Whole electrons as constraints: ZnCl as its bond stretches, (7e, 7o)

The bond length is set to r = 2.16, 4.3, 5.4 and 6.9 Å. At each point H is the Coulomb Hamiltonian of 7 electrons in the 7 active orbitals of a ²A₁ CASSCF/def2-SVP solution, with 20 inner orbitals (10 a₁, 1 a₂, 4 b₁, 5 b₂) kept full. This finite model is defined by its integrals in double precision, and its lower bounds say nothing about the continuum.

The active orbitals are rotated to diagonalize their Löwdin population on one side of the bond, A (Cl), assigned to A if that exceeds ½, and made natural within each side. At 6.9 Å, A has orbitals 1, 2, 3, 4 and 5 of these (C2v labels), where outer means beyond the valence shells:
1 (a₁): Cl 3sσ
2 (b₁): Cl 3pπ
3 (a₁): Cl 3pσ
4 (b₁): outer Cl dπ
5 (b₂): outer Cl dπ
6 (a₁): Zn 4sσ
7 (a₁): Zn 4pσ

E(r) is H's lowest doublet eigenvalue, in millihartree (mEh) from −2236.978 hartree, and the stretching energy is E(6.9 Å) − E(2.16 Å). Do the density-matrix lower bounds share out fractions of an electron, and what does it buy to forbid that?

Energy bounds are rounded outwards (lower ones down, upper ones up). The gaps and percentages that follow come from the printed numbers.

⟨H⟩ is linear in the one- and two-electron density matrices (the moments), so its minimum under conditions that every state obeys is a lower bound, here certified in interval arithmetic. The minimizing moments are called the optimum. With annihilators a, occupations n = a†a and their total N, ⟨B†B⟩ ≥ 0 for any linear combination B of monomials aa (D), a†a† (Q) or a†a (G). For aaa (T1) or a†aa (T2), the three-electron terms cancel in ⟨B†B + BB†⟩ ≥ 0. With S_z = S = 1/2, the sum rules are ⟨X(N↑ − 4)⟩ = ⟨X(N↓ − 3)⟩ = ⟨XS₊⟩ = 0 for X = 1 or a†a.

A count K, meaning a sum of occupations with integer coefficients, has integer eigenvalues, so ⟨(K − j)(K − j − 1)⟩ ≥ 0 for every whole j. This cut is linear in the moments. It says that if ⟨K⟩ has the fractional part f, then K's variance is at least f(1 − f), where G only asks for 0.

Full CI gives a numerically exact trial state Ψ, and a stretching energy of 76.13 mEh. Each lower bound below is followed by its gap to the trial energy, as a share of that. N_A counts the active electrons on A, and is listed by its mean and variance (rounded and uncertified).
r | E ≤ | N_A in Ψ | E ≥ by DQG | its N_A | E ≥ by DQG+T1+T2 | its N_A
2.16 Å | −0.364 | 5.934, 0.064 | −2.73 (3.1%) | 5.931, 0.066 | −0.394 (0.039%) | 5.934, 0.064
4.3 Å | 75.689 | 5.003, 0.004 | 73.41 (3.0%) | 5.005, 0.006 | 75.683 (0.0079%) | 5.003, 0.004
5.4 Å | 75.731 | 5.000, 0.000 | 73.59 (2.8%) | 5.001, 0.001 | 75.727 (0.0053%) | 5.000, 0.000
6.9 Å | 75.766 | 5.000, 0.000 | 73.66 (2.8%) | 5.001, 0.001 | 75.763 (0.0039%) | 5.000, 0.000
At 6.9 Å neither optimum clearly breaks the cut for N_A, but other counts can still be too sharp. (A's number of orbitals is 5 at 6.9 Å but 6 at 2.16 Å, which shifts N_A between rows by itself.)

At 6.9 Å, Ψ has the leading weights |2210020⟩ 0.971, |2210002⟩ 0.022, |1121020⟩ 0.0042, |2012020⟩ 0.0017 (digits are occupations), and the mean occupations 1.99, 1.99, 1.00, 0.01, 0.00, 1.96, 0.04. The DQG optimum has 1.99, 1.89, 1.10, 0.01, 0.00, 1.95, 0.05. A search over coefficients 0 and ±1 now adds, at first one at a time, cuts that are violated by over 0.001 (n with no arrow counts both spins). Each line describes the optimum under the cuts above it, only the first few are shown, and a sum marked ≈ was taken before rounding. From DQG, each line's cut is the best of up to six tried.

From DQG, where E ≥ 73.66:
K = n₁ + n₃↑ + n₅ − n₂↑ − n₆↓ has the mean 1.0261 and the variance 0.0191, below 0.0261×0.9739 = 0.0254 (in Ψ, 1.0220 and 0.0269). Imposing ⟨(K − 1)(K − 2)⟩ ≥ 0 gains next to nothing.
K = n₂↑ + n₆ + n₇ − n₃↑ − n₅↑ has the mean 1.9936 and the variance 0.0023, below 0.9936×0.0064 = 0.0064 (in Ψ, 1.9950 and 0.0050). Imposing ⟨(K − 1)(K − 2)⟩ ≥ 0 gives E ≥ 73.75, with 4.3% of the gap closed so far.
K = n₁ + n₃↓ + n₄↓ + n₅ − n₂↑ − n₄↑ has the mean 1.1023 and the variance 0.0860, below 0.1023×0.8977 = 0.0918 (in Ψ, 1.0010 and 0.0049). Imposing ⟨(K − 1)(K − 2)⟩ ≥ 0 gives E ≥ 73.838, with 8.5% of the gap closed so far.
K = n₁↑ + n₂ + n₃↑ + n₄ + n₅↓ has the mean 3.8968 and the variance 0.0895, below 0.8968×0.1032 = 0.0925 (in Ψ, 3.9997 and 0.0011). Imposing ⟨(K − 3)(K − 4)⟩ ≥ 0 gives E ≥ 73.917, with 12% of the gap closed so far.
K = n₂↓ + n₆↓ + n₇↓ − n₃↑ has the mean 0.8932 and the variance 0.0926, below 0.8932×0.1068 = 0.0954 (in Ψ, 0.9968 and 0.0032). Imposing ⟨K(K − 1)⟩ ≥ 0 gives E ≥ 73.965, with 14% of the gap closed so far.

At 4.3 Å, the orbitals are 1 [Cl 3sσ, a₁], 2 [Cl 3pπ, b₁], 3 [Cl 3pσ, a₁], 4 [outer Cl dπ, b₁], 5 [outer Cl dπ, b₂], 6 [Zn 4sσ, a₁] and 7 [Zn 4pσ, a₁], with the first 5 on A. Ψ has the leading weights |2210020⟩ 0.967, |2210002⟩ 0.022, |1121020⟩ 0.0042, |2220010⟩ 0.0034, and the mean occupations 1.99, 1.99, 1.01, 0.01, 0.00, 1.95, 0.05. The DQG optimum has 1.99, 1.90, 1.10, 0.01, 0.00, 1.95, 0.05.

From DQG, where E ≥ 73.41:
K = n₁↓ + n₃↓ + n₄↓ + n₅↑ − n₂↑ − n₄↑ has the mean 0.0995 and the variance 0.0847, below 0.0995×0.9005 = 0.0896 (in Ψ, 0.0056 and 0.0064). Imposing ⟨K(K − 1)⟩ ≥ 0 gives E ≥ 73.53, with 5.3% of the gap closed.
K = n₁↑ + n₂ + n₃↑ + n₄ + n₅↓ has the mean 3.9014 and the variance 0.0851, below 0.9014×0.0986 = 0.0889 (in Ψ, 3.9992 and 0.0016). Imposing ⟨(K − 3)(K − 4)⟩ ≥ 0 gives E ≥ 73.60, with 8.3% of the gap closed so far.
K = n₂ + n₄ − n₃↑ − n₅↓ − n₇↑ has the mean 0.8787 and the variance 0.1015, below 0.8787×0.1213 = 0.1066 (in Ψ, 0.9776 and 0.0244). Imposing ⟨K(K − 1)⟩ ≥ 0 gains next to nothing.
K = n₂ + n₄↑ + n₅↑ − n₅↓ has the mean 1.9003 and the variance 0.0862, below 0.9003×0.0997 = 0.0898 (in Ψ, 1.9979 and 0.0029). Imposing ⟨(K − 1)(K − 2)⟩ ≥ 0 gives E ≥ 73.66, with 11% of the gap closed so far.
K = n₃↓ + n₄↓ + n₅↑ − n₄↑ − n₅↓ has the mean 0.1055 and the variance 0.0923, below 0.1055×0.8945 = 0.0944 (in Ψ, 0.0050 and 0.0064). Imposing ⟨K(K − 1)⟩ ≥ 0 gives E ≥ 73.694, with 12% of the gap closed so far.

The lower bounds after up to 57 such cuts each (at most 12 a round), with the share of each gap that the cut for N_A alone closes, and that all of them close (– if the search found none violated by over 0.001 at the start, or there was no gap):
r | DQG and cuts | N_A alone | all cuts | DQG+T1+T2 and cuts | N_A alone | all cuts
2.16 Å | −2.69 (3.1%) | – | 1.7% | −0.394 (0.039%) | – | –
4.3 Å | 73.790 (2.5%) | – | 17% | 75.683 (0.0079%) | – | –
5.4 Å | 74.112 (2.1%) | – | 24% | 75.727 (0.0053%) | – | –
6.9 Å | 74.218 (2.0%) | – | 26% | 75.763 (0.0039%) | – | –

At 6.9 Å, DQG with cuts (32 s, the whole search included) is still looser than DQG+T1+T2 without (10 s). In this orbital space the stretching energy is at least 73.66 − (−0.364) = 74.024 mEh by DQG, and at least 75.763 − (−0.364) = 76.127 by DQG+T1+T2.